Masses 1, 2, 2 and 5 with charges 3, 1, 3 and 2 in a 3D trap, at coupling 0.2

In the 3D continuum (ħ = 1), with no exchange symmetry imposed,
H = p₁²/2 + p₂²/4 + p₃²/4 + p₄²/10 + 3r₁²/2 + r₂²/2 + 3r₃²/2 + r₄² + 0.6/r₁₂ + 1.8/r₁₃ + 1.2/r₁₄ + 0.6/r₂₃ + 0.4/r₂₄ + 1.2/r₃₄.
Bound the lowest energy E.

Final and intermediate bounds are rounded outwards (lower ones down, upper ones up), with their coefficients rounded in the safe direction. Gaps come from the printed bounds.

1. No repulsion. Dropping the positive repulsion leaves independent oscillators, so E ≥ (3/2)(√3 + √2/2 + √6/2 + √10/5) ≥ 6.444.

2. Tangents. By convexity in r², g/r ≥ 3g/(2d) − gr²/(2d³):
d = 1.6: 0.6/r₁₂ ≥ 0.5625 − 0.147r₁₂²/2
d = 1.5: 1.8/r₁₃ ≥ 1.8 − 0.534r₁₃²/2
d = 1.4: 1.2/r₁₄ ≥ 1.2857 − 0.438r₁₄²/2
d = 1.5: 0.6/r₂₃ ≥ 0.6 − 0.178r₂₃²/2
d = 1.5: 0.4/r₂₄ ≥ 0.4 − 0.119r₂₄²/2
d = 1.3: 1.2/r₃₄ ≥ 1.3846 − 0.547r₃₄²/2
The potential is then at least 6.0328 + Σ Kᵢⱼrᵢ·rⱼ/2, with K = [1.881, 0.147, 0.534, 0.438; 0.147, 0.556, 0.178, 0.119; 0.534, 0.178, 1.741, 0.547; 0.438, 0.119, 0.547, 0.896].

3. A sum of squares. For symmetric B and the mass matrix M, Σ ‖(∇ⱼ + (Br)ⱼ)ψ‖²/(2mⱼ) ≥ 0 says that the kinetic energy plus r·BM⁻¹Br/2 is at least (3/2)Σ Bᵢᵢ/mᵢ. B = [1.35, 0.07, 0.23, 0.22; 0.07, 1.03, 0.11, 0.09; 0.23, 0.11, 1.81, 0.38; 0.22, 0.09, 0.38, 1.95] leaves
K − BM⁻¹B = [0.01992, −0.00016, −0.00522, 0.00835; −0.00016, 0.01298, −0.00114, 0.00125; −0.00522, −0.00114, 0.01512, −0.00065; 0.00835, 0.00125, −0.00065, 0.01085],
which is diagonally dominant, hence nonnegative. Dropping it, E ≥ 6.0328 + (3/2)(1.35 + 1.03/2 + 1.81/2 + 1.95/5) ≥ 10.772.

4. A Gaussian trial state. In exp(−r·Cr/20), ⟨pᵢ²⟩ = 0.15Cᵢᵢ, and each Cartesian component has the covariance 5C⁻¹. A component of rᵢⱼ has the variance σ² = 5(C⁻¹ᵢᵢ + C⁻¹ⱼⱼ − 2C⁻¹ᵢⱼ), and ⟨1/rᵢⱼ⟩ = √(2/π)/σ. Take C = [13, 1, 3, 2; 1, 10, 1, 1; 3, 1, 17, 4; 2, 1, 4, 19], whose leading minors are 13, 129, 2096, 37472, with C⁻¹ = [3042, −236, −474, −208; −236, 3800, −148, −144; −474, −148, 2402, −448; −208, −144, −448, 2096]/37472.
Kinetic energy: 0.075(13 + 10/2 + 17/2 + 19/5) = 2.2725
Trap: (15/2)(3·3042 + 3800 + 3·2402 + 2·2096)/37472 ≤ 4.8685
Repulsion: √(14988.8/π)·(0.6/√7314 + 1.8/√6392 + 1.2/√5554 + 0.6/√6498 + 0.4/√6184 + 1.2/√5394) ≤ 5.1460
So E ≤ 2.2725 + 4.8685 + 5.1460 = 12.287.

Result: 10.772 ≤ E ≤ 12.287. The gap is 25.9% of the trial energy's rise above step 1, 5.843.

Second case. With no exchange symmetry imposed,
H = p₁²/2 + p₂²/4 + p₃²/4 + p₄²/10 + 3r₁²/2 + r₂²/2 + 3r₃²/2 + r₄² + 1.5/r₁₂ + 4.5/r₁₃ + 3/r₁₄ + 1.5/r₂₃ + 1/r₂₄ + 3/r₃₄.

1. No repulsion. Dropping the positive repulsion leaves independent oscillators, so E ≥ (3/2)(√3 + √2/2 + √6/2 + √10/5) ≥ 6.44.

2. Tangents. By convexity in r², g/r ≥ 3g/(2d) − gr²/(2d³):
d = 2: 1.5/r₁₂ ≥ 1.125 − 0.188r₁₂²/2
d = 1.8: 4.5/r₁₃ ≥ 3.75 − 0.772r₁₃²/2
d = 1.7: 3/r₁₄ ≥ 2.647 − 0.611r₁₄²/2
d = 2: 1.5/r₂₃ ≥ 1.125 − 0.188r₂₃²/2
d = 2: 1/r₂₄ ≥ 0.75 − 0.125r₂₄²/2
d = 1.7: 3/r₃₄ ≥ 2.647 − 0.611r₃₄²/2
The potential is then at least 12.044 + Σ Kᵢⱼrᵢ·rⱼ/2, with K = [1.429, 0.188, 0.772, 0.611; 0.188, 0.499, 0.188, 0.125; 0.772, 0.188, 1.429, 0.611; 0.611, 0.125, 0.611, 0.653].

3. A sum of squares. B = [1.14, 0.1, 0.38, 0.37; 0.1, 0.97, 0.11, 0.08; 0.38, 0.11, 1.56, 0.44; 0.37, 0.08, 0.44, 1.42] leaves
K − BM⁻¹B = [0.02482, −0.00132, 0.00434, −0.00348; −0.00132, 0.01122, 0.00381, 0.00228; 0.00434, 0.00381, 0.02303, −0.00216; −0.00348, 0.00228, −0.00216, 0.01282],
which is diagonally dominant, hence nonnegative. Dropping it, E ≥ 12.044 + (3/2)(1.14 + 0.97/2 + 1.56/2 + 1.42/5) ≥ 16.07.

4. A Gaussian trial state. Take C = [11, 1, 4, 4; 1, 7, 2, 1; 4, 2, 14, 5; 4, 1, 5, 13], whose leading minors are 11, 76, 924, 9738, with C⁻¹ = [1053, −57, −207, −240; −57, 1455, −183, −24; −207, −183, 873, −258; −240, −24, −258, 924]/9738.
Kinetic energy: 0.075(11 + 7/2 + 14/2 + 13/5) ≤ 1.808
Trap: (15/2)(3·1053 + 1455 + 3·873 + 2·924)/9738 ≤ 6.994
Repulsion: √(3895.2/π)·(1.5/√2622 + 4.5/√2340 + 3/√2457 + 1.5/√2694 + 1/√2427 + 3/√2313) ≤ 10.368
So E ≤ 1.808 + 6.994 + 10.368 = 19.17.

Result: 16.07 ≤ E ≤ 19.17. The gap is 24.4% of the trial energy's rise above step 1, 12.73.

Third case. With no exchange symmetry imposed,
H = p₁²/2 + p₂²/4 + p₃²/4 + p₄²/10 + 3r₁²/2 + r₂²/2 + 3r₃²/2 + r₄² + 3/r₁₂ + 9/r₁₃ + 6/r₁₄ + 3/r₂₃ + 2/r₂₄ + 6/r₃₄.

1. No repulsion. As in the last case.

2. Tangents. By convexity in r², g/r ≥ 3g/(2d) − gr²/(2d³):
d = 2.2: 3/r₁₂ ≥ 2.045 − 0.282r₁₂²/2
d = 2.2: 9/r₁₃ ≥ 6.136 − 0.846r₁₃²/2
d = 2.1: 6/r₁₄ ≥ 4.285 − 0.648r₁₄²/2
d = 2.2: 3/r₂₃ ≥ 2.045 − 0.282r₂₃²/2
d = 2.2: 2/r₂₄ ≥ 1.363 − 0.188r₂₄²/2
d = 2.1: 6/r₃₄ ≥ 4.285 − 0.648r₃₄²/2
The potential is then at least 20.159 + Σ Kᵢⱼrᵢ·rⱼ/2, with K = [1.224, 0.282, 0.846, 0.648; 0.282, 0.248, 0.282, 0.188; 0.846, 0.282, 1.224, 0.648; 0.648, 0.188, 0.648, 0.516].

3. A sum of squares. B = [1.03, 0.17, 0.46, 0.43; 0.17, 0.61, 0.19, 0.14; 0.46, 0.19, 1.36, 0.5; 0.43, 0.14, 0.5, 0.96] leaves
K − BM⁻¹B = [0.00587, −0.00069, 0.00025, −0.00436; −0.00069, 0.01108, 0.00265, −0.00218; 0.00025, 0.00265, 0.01955, 0.0009; −0.00436, −0.00218, 0.0009, 0.01198],
which is diagonally dominant, hence nonnegative. Dropping it, E ≥ 20.159 + (3/2)(1.03 + 0.61/2 + 1.36/2 + 0.96/5) ≥ 23.46.

4. A Gaussian trial state. Take C = [10, 2, 5, 4; 2, 5, 2, 2; 5, 2, 12, 5; 4, 2, 5, 10], whose leading minors are 10, 46, 427, 3108, with C⁻¹ = [427, −84, −126, −91; −84, 708, −48, −84; −126, −48, 372, −126; −91, −84, −126, 427]/3108.
Kinetic energy: 0.075(10 + 5/2 + 12/2 + 10/5) ≤ 1.538
Trap: (15/2)(3·427 + 708 + 3·372 + 2·427)/3108 ≤ 9.554
Repulsion: √(1243.2/π)·(3/√1303 + 9/√1051 + 6/√1036 + 3/√1176 + 2/√1303 + 6/√1051) ≤ 17.409
So E ≤ 1.538 + 9.554 + 17.409 ≤ 28.51.

Result: 23.46 ≤ E ≤ 28.51. The gap is 22.9% of the trial energy's rise above step 1, 22.07.